Casimir bounds for Fe₈ as a sulfide-bridged doubly bridged double cubane

All 8 sites are Fe³⁺ (s = 5/2). H = Σ J Sᵢ·Sⱼ over 14 bonds (model values, cm⁻¹):
J = 400 on 3–6, 4–5
J = 300 on 1–2, 1–3, 1–4, 2–3, 2–4, 3–4, 5–6, 5–7, 5–8, 6–7, 6–8, 7–8
Bound E₀, the lowest of its 1,679,616 energies, by splitting H into solvable pieces.

Bounds are rounded outwards (lower ones down, upper ones up). Gaps, the slack and its shares come from the printed numbers.

If H is a sum of pieces, E₀ is at least the sum of their lowest eigenvalues. S(A) sums the spins on the sites A, so S(A)² = Σ s(s+1) + 2Σ Sᵢ·Sⱼ. Two such spins of sizes a and b, coupled to c (written a ⊗ b → c), have S(A)·S(B) = [c(c+1) − a(a+1) − b(b+1)]/2. Images are under the 16 symmetries generated by (7 8), (3 4)(5 6), (1 2) and (1 7)(2 8)(3 5)(4 6).

Minimizing each bond, E₀ ≥ −12×300×(5/2)×(5/2 + 1) − 2×400×(5/2)×(5/2 + 1) = −38500. That would need S₃·S(1,2,4,6) = −4×8.75 = −35, below its minimum −27.5.

A star is a site with some of its neighbours. A linear program shares the couplings among stars:
  150 S₃·S(1,2,4,6) ≥ −150×(5/2)×(10 + 1) = −4125; likewise S₄·S(1,2,3,5), S₅·S(4,6,7,8) and S₆·S(3,5,7,8)
  150 S₁·S(2,3,4) ≥ −150×(5/2)×(15/2 + 1) = −3187.5; likewise S₂·S(1,3,4), S₇·S(5,6,8) and S₈·S(5,6,7)
  100 S₃·S₆ ≥ −100×(5/2)×(5/2 + 1) = −875; likewise S₄·S₅
Pairs in several pieces get their full J: 2×150 = 300 on 1–2, 1–3, 3–4; 2×150 + 100 = 400 on 3–6 (and pairs equivalent by symmetry). So E₀ ≥ −4×4125 − 4×3187.5 − 2×875 = −31000. No weights do better: ⟨Sᵢ·Sⱼ⟩ = −8.75 on 1–2, 3–6, 4–5, 7–8; −6.25 on 1–3, 1–4, 2–3, 2–4, 3–4, 5–6, 5–7, 5–8, 6–7, 6–8 obeys all such inequalities at this energy. But it makes S(1,2,3,4)² = 35 + 2×(−8.75 − 5×6.25) = −45, below its minimum 0.

Adding triangles and tetrahedra:
  150 S(1,2,3,4)² ≥ 0; likewise S(5,6,7,8)²
  400 S₃·S₆ ≥ −400×(5/2)×(5/2 + 1) = −3500; likewise S₄·S₅
Subtract the squares' s(s+1) terms, 1200×8.75 = 10500. So E₀ ≥ −2×3500 − 10500 = −17500. Bicliques such as S(1,2)·S(3,4) gain nothing.

S(A)², S(B)² and S(A)·S(B) commute, so mixed pieces are solvable too, bonded or not:
  150 S₃·S(1,2,4,6) + 37.5 S(1,2,4,6)² is least at 5/2 ⊗ 5 → 5/2: 150×(−15) + 37.5×30 = −1125 [4 images]
  −75 S₃·S(5,7,8) + 37.5 S(5,7,8)² is least at 5/2 ⊗ 5/2 → 5: −75×6.25 + 37.5×8.75 = −140.625 [4 images]
  100 S₃·S₆ ≥ −100×(5/2)×(5/2 + 1) = −875; likewise S₄·S₅
Pairs in several pieces get their full J: 4×75 = 300 on 1–2; 150 + 2×75 = 300 on 1–3; 75 − 75 = 0 on 1–5; 2×150 = 300 on 3–4; 2×75 − 2×75 = 0 on 3–5; 2×150 + 100 = 400 on 3–6 (and pairs equivalent by symmetry). Subtract the squares' s(s+1) terms, 1050×8.75 = 9187.5. So E₀ ≥ −4×1125 − 4×140.625 − 2×875 − 9187.5 = −16000.

Any state's mean energy bounds E₀ from above. A collinear state with 2, 3, 5, 7 down frustrates 1–4, 2–3, 5–7, 6–8 and gives −2×2500 − 8×1875 + 4×1875 = −12500. In a coupled state Sᵢ acts as gᵢS(A) (projection theorem), with g = 1 at first. Joining A to B adds the energy K times the product S(A)·S(B), where K = Σ J gᵢgⱼ over the bonds between them:
  Align S(3,5) to 5: g = 1/2.
  Align S(4,6) to 5: g = 1/2.
  S₇ with S₈, 5/2 ⊗ 5/2 → 0: product (0 − 8.75 − 8.75)/2 = −8.75, K = 300, energy −2625.
  S₁ with S₂, 5/2 ⊗ 5/2 → 0: product (0 − 8.75 − 8.75)/2 = −8.75, K = 300, energy −2625.
  S(3,5) with S(4,6), 5 ⊗ 5 → 0: product (0 − 30 − 30)/2 = −30, K = 2×300×(1/2)×(1/2) + 2×400×(1/2)×(1/2) = 350, energy −10500.
So E₀ ≤ −2×2625 − 10500 = −15750, with S = 0.

method | certified E₀ | relative gap to −15771.9
14 bonds | ≥ −38500 | 144%
+ 60 stars | ≥ −31000 | 96.6%
+ 10 triangles and tetrahedra | ≥ −17500 | 11%
+ 7 bicliques | ≥ −17500 | 11%
10 pieces as above | ≥ −16000 | 1.4%
SDP, ⟨O†O⟩ ≥ 0 for O linear in the spins (7 moments, <0.1 s) | ≥ −17501 | 11%
SDP, O quadratic (67 moments, 0.1 s) | ≥ −15773.7 | 0.011%
collinear | ≤ −12500 | 21%
coupled | ≤ −15750 | 0.14%
matrix-product state (6 multiplets kept, S = 0, 1 s) | ≤ −15771.9 | 0

Uncertified ⟨Sᵢ·Sⱼ⟩, averaged over images, in the matrix-product state (coupled state in brackets): −8.75 (−8.75) on 1–2, 0.00 (0.00) on 1–3, −7.26 (−7.50) on 3–4, −7.70 (−7.50) on 3–6. The last split's slack, −15771.9 + 16000 = 228.1, divides among its pieces by how far their means in that state (from unrounded correlations) exceed their minima:
piece | mean | minimum | share with images
100 S₃·S₆ | −770.5 | −875 | 92%
−75 S₃·S(5,7,8) + 37.5 S(5,7,8)² | −138.2 | −140.625 | 4%
150 S₃·S(1,2,4,6) + 37.5 S(1,2,4,6)² | −1122.6 | −1125 | 4%